Consistent marginals for the spin-3/2 Heisenberg chain with biquadratic exchange

Each site n ∈ ℤ has a spin Sₙ of length 3/2 (ħ = 1), and

H = Σₙ [Sₙ·Sₙ₊₁ + 0.2 (Sₙ·Sₙ₊₁)²].

Bound the ground-state energy per site, e, by requiring a cluster's density matrix to look translation invariant.

Gaps and percentages come from the printed, rounded numbers, unless stated otherwise.

On S₁…S₅, sharing each term equally among its copies gives

K = (1/4) (S₁·S₂ + S₂·S₃ + S₃·S₄ + S₄·S₅) + (1/20) [(S₁·S₂)² + (S₂·S₃)² + (S₃·S₄)² + (S₄·S₅)²],

whose translates add up to H. The lowest sectors of K begin at −1.070 for total spin ½ (20 multiplets), −1.07568 for 3/2 (34) and −1.008 for 5/2 (36). So e ≥ −1.07568 (bounds are verified and rounded outwards). Averaged over translations, the true state has the same reduced density matrix (marginal) on S₁…S₄ and S₂…S₅, and minimizing ⟨K⟩ under that condition raises the bound to −1.07193. To see what matters, each row below requires one more operator to have the same mean on all its copies in the cluster. Each was picked for its gain and simplicity, from up to 13 tried at that step.

operator | copies' means in the previous optimal density matrix | e ≥ | part of the full gain so far | lost if only this row is dropped (from unrounded values)
Sₙ·Sₙ₊₁ | −2.91, −2.77, −2.77, −2.91 | −1.07446 | 33% | 23%
(Sₙ·Sₙ₊₁)² | 8.69, 8.79, 8.79, 8.69 | −1.07279 | 77% | 11%
(Sₙ·Sₙ₊₂)³ | 8.994, 9.011, 8.994 | −1.07269 | 80% | 6%
(Sₙ·Sₙ₊₁)³ | −28.541, −28.506, −28.506, −28.541 | −1.07249 | 85% | 6%
{Sₙ·Sₙ₊₁, Sₙ₊₁·Sₙ₊₂} (anticommutator) | 15.234, 15.215, 15.234 | −1.07245 | 86% | 1%

The multipliers of these conditions add terms that cancel between translates. Rounded, they give the certificate

K′ = 0.087 S₁·S₂ + 0.413 S₂·S₃ + 0.413 S₃·S₄ + 0.087 S₄·S₅ − 0.005 (S₁·S₂)² + 0.104 (S₂·S₃)² + 0.106 (S₃·S₄)² − 0.005 (S₄·S₅)² − 0.004 (S₁·S₃)³ + 0.008 (S₂·S₄)³ − 0.004 (S₃·S₅)³ − 0.006 (S₁·S₂)³ + 0.006 (S₂·S₃)³ + 0.006 (S₃·S₄)³ − 0.006 (S₄·S₅)³ + 0.002 {S₁·S₂, S₂·S₃} − 0.004 {S₂·S₃, S₃·S₄} + 0.002 {S₃·S₄, S₄·S₅}.

The lowest sectors of K′ begin at −1.062 for total spin ½, −1.07355 for 3/2 and −1.069 for 5/2. So e ≥ −1.07355. The last row's −1.07245 uses the multipliers before rounding, and the full −1.07193 uses all the conditions, in separate certificates.

Matrix-product states of bond dimension χ give e ≤ −1.039 (χ = 2), −1.057 (χ = 4), −1.061 (χ = 8), −1.0636 (χ = 16) and −1.0639 (χ = 32). The best product state found has −0.7875, so the correlation energy is about 0.2764. The table's three lower bounds impose no condition, equal means for the terms of H, and equal marginals. The gap from the third to −1.0639 is given relative to the correlation energy.

cluster | states | no condition | terms of H | marginals | gap | time
S₁S₂ | 16 | −1.2375 | −1.2375 | −1.2375 | 63% | 0.05 s
S₁S₂S₃ | 64 | −1.0875 | −1.0875 | −1.0875 | 8.5% | 0.1 s
S₁…S₄ | 256 | −1.088 | −1.080 | −1.080 | 5.8% | 0.2 s
S₁…S₅ | 1024 | −1.07568 | −1.07279 | −1.07193 | 2.9% | 0.6 s
S₁…S₆ | 4096 | −1.078 | −1.0726 | −1.07192 | 2.9% | 5 s

Hence −1.07192 ≤ e ≤ −1.0639. The lower bound comes from the marginals on S₁…S₆, by a separate certificate that is not printed. On S₁…S₆, operators outside H close 8% of the gap left at −1.0726.

uncertified mean | optimum on 5 spins | on 6 | trial state
Sₙ·Sₙ₊₁ | −2.839 | −2.839 | −2.777
(Sₙ·Sₙ₊₁)² | 8.835 | 8.834 | 8.564
(Sₙ·Sₙ₊₂)³ | 9.036 | 9.031 | 8.377
(Sₙ·Sₙ₊₁)³ | −28.594 | −28.591 | −27.574
{Sₙ·Sₙ₊₁, Sₙ₊₁·Sₙ₊₂} | 15.276 | 15.274 | 14.666

The optimum has entropy 2.01 bits on S₁…S₅ but 2.52 on S₁…S₄, a drop that no translation-invariant state can have. On S₁…S₆ the drop is 2.0 bits.

With coefficient g on O = (Sₙ·Sₙ₊₁)², equal marginals within S₁…S₅ and freshly optimized trial states with χ ≤ 16 give:

g | e ≥ | e ≤ | product state | gap | ⟨O⟩ at the optimum | in the trial state
0.1 | −1.976 | −1.935 | −1.519 | 9.9% | 9.152 | 8.836
0.2 | −1.07193 | −1.0636 | −0.7875 | 3.0% | 8.835 | 8.556
0.3 | −0.532 | −0.499 | −0.056 | 7.4% | 3.901 | 3.890
0.4 | −0.182 | −0.149 | 0.675 | 4.0% | 2.793 | 2.988
0.6 | 0.328 | 0.405 | 1.387 | 7.8% | 2.412 | 2.613